Gap of a frustration-free condensate with 3 modes

N bosons with annihilators a, b, c have the Hamiltonian H/N, where H = B₁†B₁ + B₂†B₂ + B₃†B₃ + B₄†B₄ + B₅†B₅ + B₆†B₆ and
B₁ = a² − 2ab
B₂ = a² − 2ac
B₃ = a² − 4b²
B₄ = a² − 4bc
B₅ = ab − ac
B₆ = ac − 2bc
Bound the least nonzero level Δ as N → ∞.

All bounds are rounded outwards (lower ones down, upper ones up). The percentage width comes from the printed bounds.

H is a sum of positive terms hᵢⱼ, one for each pair of particles. On monomials in the creation operators it acts by differentiation, and is an integer matrix. Two particles: H = [[8,−2,−2,−8,−4], [−4,5,−1,0,0], [−4,−1,6,0,−2], [−8,0,0,32,0], [−8,0,−2,0,20]] on a²,ab,ac,b²,bc; and H = 0 on any other pair. So a pair term has norm at most 34.659.

Upper bounds. A condensate φ on which every B vanishes has zero energy. Move one boson to an eigenvector of the weighted sum of ∇B∇Bᵀ/|φ|². That state is an eigenstate of H/N up to an error of order 1/√N, so each nonzero eigenvalue x is at least Δ. For example, by amplitudes a:b:c,
0:0:1 has [[6,−2,0], [−2,20,0], [0,0,0]], x(x² − 26x + 116) = 0, so Δ ≤ 13 − √53 ≤ 5.7199.
2:1:1 has [[41,−58,−24], [−58,104,12], [−24,12,36]]/6, x(6x² − 181x + 900) = 0, so Δ ≤ 6.280.

Lower bounds. H² sums products of pair terms that coincide (≥ 0), share one particle (T) or are disjoint (R ≥ 0). If T + tR ≥ κH for n particles and some fixed t, averaging over the n-subsets of N particles gives T + tR(n − 3)/(N − 3) ≥ κH(N − 2)/(n − 2). For large N the left side is at most H², so Δ ≥ κ/(n − 2). For n = 3, κ is the least generalized eigenvalue away from the zero mode. On the class of connected states on which H acts:
a³,a²b,a²c,ab²,abc,ac²,b³,b²c,bc²: H = [[24,−4,−4,−8,−4,0,0,0,0], [−12,18,−2,−4,−2,0,−24,−8,0], [−12,−2,20,0,−4,−4,0,−8,−8], [−24,−4,0,42,−1,0,0,0,0], [−24,−4,−8,−2,31,−2,0,−4,0], [0,0,−4,0,−1,12,0,0,−4], [0,−8,0,0,0,0,96,0,0], [0,−8,−8,0,−2,0,0,72,0], [0,0,−8,0,0,−4,0,0,40]], T = [[432,−64,−100,−184,−80,24,96,80,32], [−192,412,58,−124,−22,12,−1776,−480,16], [−300,58,354,80,−72,−52,48,−384,−248], [−552,−124,80,818,2,2,0,0,0], [−480,−44,−144,4,590,−48,0,−276,36], [72,12,−52,2,−24,80,0,4,−104], [96,−592,16,0,0,0,6144,0,0], [240,−480,−384,0,−138,4,0,3360,0], [96,16,−248,0,18,−104,0,0,808]], κ = 1.966
So Δ ≥ 1.96.

Lower bounds on Δ as n grows. Knabe's version uses only the n-particle gap ε and the pair term's norm, and the other columns are κ/(n − 2):
n | largest matrix | gap ε of H ≥ | Knabe (ε − 34.659)/(n − 2) | t = 0 | t = 1 | t = 100 | seconds
3 | 9 | 10.16 | none | 1.96 | 1.96 | 1.96 | 0.02
4 | 14 | 13.73 | none | 2.12 | 2.63 | 4.39 | 0.03
5 | 20 | 18.09 | none | 2.21 | 3.16 | 5.23 | 0.03
7 | 35 | 28.97 | none | 2.30 | 4.04 | 5.682 | 0.03
10 | 65 | 47.8 | 1.64 | 2.36 | 4.91 | 5.7125 | 0.04
15 | 135 | 77.19 | 3.27 | 2.41 | 5.31 | 5.7157 | 0.08
25 | 350 | 134.6 | 4.34 | 2.44 | 5.50 | 5.7176 | 0.7

So 5.7176 ≤ Δ ≤ 5.7199, a width of 0.040% of the upper bound. A worst state (uncertified) at n = 25, t = 100 has mean composition 4:<1:96%, against 0:0:100% for the best condensate above.